Ten s and d bosons between the U(5), O(6) and SU(3) limits: the lowest L = 2 level

In the interacting boson model of a nucleus, ten bosons occupy one s and five d states. With n_d the number of d bosons, d̃_m = (−1)^m d_(−m) and T_k = [d† × d̃] coupled to rank k,
H = 50 n_d − Q·Q + 2 T₄·T₄, Q = d†s + s†d̃ − 0.8 (√7/2) T₂,
in units of the quadrupole strength. Bound E, the lowest energy with angular momentum L = 2.

After allowing for any numerical error, bounds are rounded outwards (lower ones down, upper ones up), and gaps come from the printed numbers. In the pair matrices, diagonal elements are rounded down, and the others away from zero.

Q = 0.2 Q′ + 0.8 Q″ mixes generators of O(6) and SU(3), so Q·Q = 0.2 Q′·Q′ + 0.8 Q″·Q″ − 0.28 T₂·T₂. In the labels σ of O(6) and τ of O(5), Q′·Q′ = σ(σ + 4) − τ(τ + 3), while Q″·Q″ = C/2 − 3L(L + 1)/8 with the SU(3) Casimir C = λ² + μ² + λμ + 3λ + 3μ, and T₂·T₂ = [4n_d(n_d + 5) − 4τ(τ + 3) + L(L + 1)]/14. Also T₄·T₄ = 18n_d(n_d + 5)/35 − [3τ(τ + 3) + L(L + 1)]/14. So at L = 2, H = f − 0.2 σ(σ + 4) − 0.4 C, with f = (1944/35) n_d + (194/175) n_d² − (54/175) τ(τ + 3) + 186/175, and E is at least the sum of the parts' minima. This L allows τ = 1, 2, 4, 5, 7, … with n_d = τ, τ + 2, …, and f is least at n_d = 1, τ = 1. With σ ≤ 10 and C ≤ 20·23 (at λ = 20, μ = 0), E ≥ 56.48 − 28 − 184 ≥ −155.52. The first two parts both conserve τ, and together are tridiagonal in n_d, since σ(σ + 4) = 10·14 − P†P with P = d̃·d̃ − s². At τ = 1 the diagonal is (42.88, 27936/175, 10096/35, 75136/175, 101904/175) and the off-diagonal −0.2·(√1008, √1512, √1320, √624), with no eigenvalue below 42.53. Next, τ = 2 has none below 96.36, τ = 4 none below 210.10 and τ = 5 none below 269.97, nor do the remaining τ. So E ≥ 42.53 − 184 ≥ −141.47.

H is also a sum over 45 pairs, once one-body terms are shared among 9 partners. On the pair states (s², d²) of spin 0, (sd, d²) of spin 2 and d² of spin 4, the pair Hamiltonian, rounded so that its lowest eigenvalues can only fall, is [−1.1112, −4.4722; −4.4722, 16.4], [3.1644, 2.9934; 2.9934, 13.9771] and 10.8571, with lowest eigenvalues ≥ −2.1873, 2.391 and 10.8571. So E ≥ 45·(−2.1873) ≥ −98.43. Fixing ⟨L·L⟩ = 6 gives −69.60. That optimum is no state, since its unrounded moments give ⟨|d†s − s†d̃|²⟩ ≈ −4.6 and ⟨T₃·T₃⟩ ≈ −1.2.

Squares of one-body operators can't be negative, so they can be subtracted from H first, as can any multiple of L·L − 6, which vanishes in this sector. The best choice, rounded, is O₁†·O₁ + 1.23 (L·L − 6), with O₁ = −0.4 d†s + 1.7 s†d̃ + 0.3 (√7/2) T₂. The pair matrices become [−1.1249, −1.4311; −1.4311, 28.6917], [−0.9691, 2.2638; 2.2638, 19.2714] and −1.2261, with lowest eigenvalues ≥ −1.1935, −1.2193 and −1.2261. So E ≥ 45·(−1.2261) ≥ −55.18. Unrounded, the bound is −53.61. Reoptimized, it falls to −63.47 without the squares of rank 2, while any other one kind can be left out to these digits.

The lowest L = 2 states of the three symmetry limits, and diagonalization (189 states), give upper bounds. The relaxations' moments are uncertified.
source | bound on E | ⟨n_d⟩ | ⟨n_d²⟩ | ⟨Q·Q⟩ | ⟨T₄·T₄⟩
U(5) vibrator | ≤ −11.51 | 1.00 | 1.00 | 65.12 | 1.80
O(6) γ-soft rotor | ≤ 105.86 | 4.27 | 20.96 | 148.74 | 20.48
SU(3) rotor | ≤ 188.42 | 6.37 | 42.96 | 200.00 | 35.00
diagonalization | ≤ −25.16 | 1.31 | 2.28 | 97.23 | 3.17
with squares (30 ms) | ≥ −53.61 | 0.40 | 2.06 | 76.24 | 1.26
pairs and L·L (20 ms) | ≥ −69.60 | 0.53 | 5.27 | 103.74 | 3.90
So −53.61 ≤ E ≤ −25.16, with the lower bound from the unrounded squares, which aren't printed. Relative to the quadrupole energy 97.23, the gaps are 134% for the separate Casimirs, 120% for the tridiagonal bound, 46% for pairs with ⟨L·L⟩ fixed and 29% with squares. Those last two fix only the mean of L·L, and mixing 1/70 of the true L = 20 level into the L = 0 one meets that at the energy (1/70)·488.57 + (69/70)·(−60.68) ≈ −52.83, which no positivity condition could exclude.

Two lower bounds and the upper bound, for even L up to 8:
L | tridiagonal | with squares | E ≤
0 | −194.33 | −60.91 | −60.68
2 | −141.47 | −53.61 | −25.16
4 | −85.16 | −36.33 | 14.32
6 | −25.40 | −9.02 | 58.29
8 | 37.79 | 28.27 | 106.78
E(2) − E(0) lies between 7.07 and 35.75, and the ratio [E(4) − E(0)]/[E(2) − E(0)] between 0.68 and 10.61.